A quadrilateral in the magnetic field B = 4

The vertices are (0, 0), (5, 0), (3, 1) and (0, 2). Bound the lowest eigenvalue λ₁ of the continuum (−i∇ − A)², with curl A = B and hard walls.

Bounds, including that on |A|, are rounded outwards (lower ones down, upper ones up). Percentages come from the printed bounds.

The flux is 4×5.5/2π = 3.50 quanta. Take A = B(−0.1x − 0.8y + 0.8, 0.2x + 0.1y − 0.3).

corner | A/B | squared
(0, 0) | (0.8, −0.3) | 0.73
(5, 0) | (0.3, 0.7) | 0.58
(3, 1) | (−0.3, 0.4) | 0.25
(0, 2) | (−0.8, −0.1) | 0.65

So |A| ≤ 0.855B, and by the triangle inequality no √λₙ moves faster than 0.855 per unit of B. If the bound so carried for level n exceeds Ritz value n − 1, Lehmann–Goerisch restores tight lower bounds below n. Each step thus spends at least one level. At B = 0, where Lehmann–Goerisch starts the chain from Liu's bound on a higher level, 5.4625 ≤ λ₁ ≤ 5.4626. Each row carries one bound to the next field, checks it against the Ritz value below it, and encloses λ₁ there.

at the old B | new B | carried bound | Ritz | λ₁
λ₂₃ ≥ 69.43 | 0.18 | (√69.43 − 0.1539)² ≥ 66.88 | λ₂₂ ≤ 65.59 | 5.464 to 5.465
λ₂₂ ≥ 64.96 | 0.2 | (√64.96 − 0.0171)² ≥ 64.68 | λ₂₁ ≤ 64.07 | 5.464 to 5.465
λ₂₁ ≥ 62.69 | 0.22 | (√62.69 − 0.0171)² ≥ 62.41 | λ₂₀ ≤ 61.90 | 5.465 to 5.466
λ₂₀ ≥ 61.21 | 0.54 | (√61.21 − 0.2736)² ≥ 57.00 | λ₁₉ ≤ 56.66 | 5.479 to 5.480
λ₁₉ ≥ 56.51 | 0.56 | (√56.51 − 0.0171)² ≥ 56.25 | λ₁₈ ≤ 55.60 | 5.480 to 5.481
λ₁₈ ≥ 55.19 | 0.62 | (√55.19 − 0.0513)² ≥ 54.43 | λ₁₇ ≤ 53.92 | 5.484 to 5.485
λ₁₇ ≥ 53.48 | 0.7 | (√53.48 − 0.0684)² ≥ 52.48 | λ₁₆ ≤ 52.10 | 5.490 to 5.491
λ₁₆ ≥ 51.85 | 1.08 | (√51.85 − 0.3249)² ≥ 47.27 | λ₁₅ ≤ 46.86 | 5.529 to 5.530
λ₁₅ ≥ 46.66 | 1.24 | (√46.66 − 0.1368)² ≥ 44.80 | λ₁₄ ≤ 44.54 | 5.551 to 5.552
λ₁₄ ≥ 44.31 | 1.32 | (√44.31 − 0.0684)² ≥ 43.40 | λ₁₃ ≤ 43.15 | 5.562 to 5.563
λ₁₃ ≥ 43.03 | 1.68 | (√43.03 − 0.3078)² ≥ 39.08 | λ₁₂ ≤ 38.76 | 5.624 to 5.625
λ₁₂ ≥ 38.65 | 1.92 | (√38.65 − 0.2052)² ≥ 36.14 | λ₁₁ ≤ 35.82 | 5.674 to 5.675
λ₁₁ ≥ 35.74 | 2 | (√35.74 − 0.0684)² ≥ 34.92 | λ₁₀ ≤ 34.63 | 5.692 to 5.693
λ₁₀ ≥ 34.60 | 2.34 | (√34.60 − 0.2907)² ≥ 31.26 | λ₉ ≤ 31.13 | 5.776 to 5.777
λ₉ ≥ 31.06 | 2.6 | (√31.06 − 0.2223)² ≥ 28.63 | λ₈ ≤ 28.38 | 5.848 to 5.849
λ₈ ≥ 28.35 | 2.94 | (√28.35 − 0.2907)² ≥ 25.33 | λ₇ ≤ 25.07 | 5.955 to 5.956
λ₇ ≥ 25.05 | 3.3 | (√25.05 − 0.3078)² ≥ 22.06 | λ₆ ≤ 21.92 | 6.080 to 6.081
λ₆ ≥ 21.90 | 3.6 | (√21.90 − 0.2565)² ≥ 19.56 | λ₅ ≤ 19.47 | 6.196 to 6.197
λ₅ ≥ 19.45 | 4 | (√19.45 − 0.342)² ≥ 16.55 | λ₄ ≤ 16.21 | 6.36381 to 6.36383

After 19 steps with 726 quintic functions (5.8 s), 6.36381 ≤ λ₁ ≤ 6.36383, a width of 0.0022% of the magnetic shift, which is about 6.36383 − 5.4625 = 0.90133. Also 9.131 ≤ λ₂ ≤ 9.132 and 12.43 ≤ λ₃ ≤ 12.44. The Landau bound λ₁ ≥ B reaches 63% of λ₁, and the diamagnetic bound, which is the field-free 5.4625, reaches 86%. Uncertified, the field-free state has the position covariance C ≈ [0.258, −0.0333; −0.0333, 0.0868], so its shift B² det C/tr C ≈ 0.988 in the best linear gauge is 1.10 times the true one.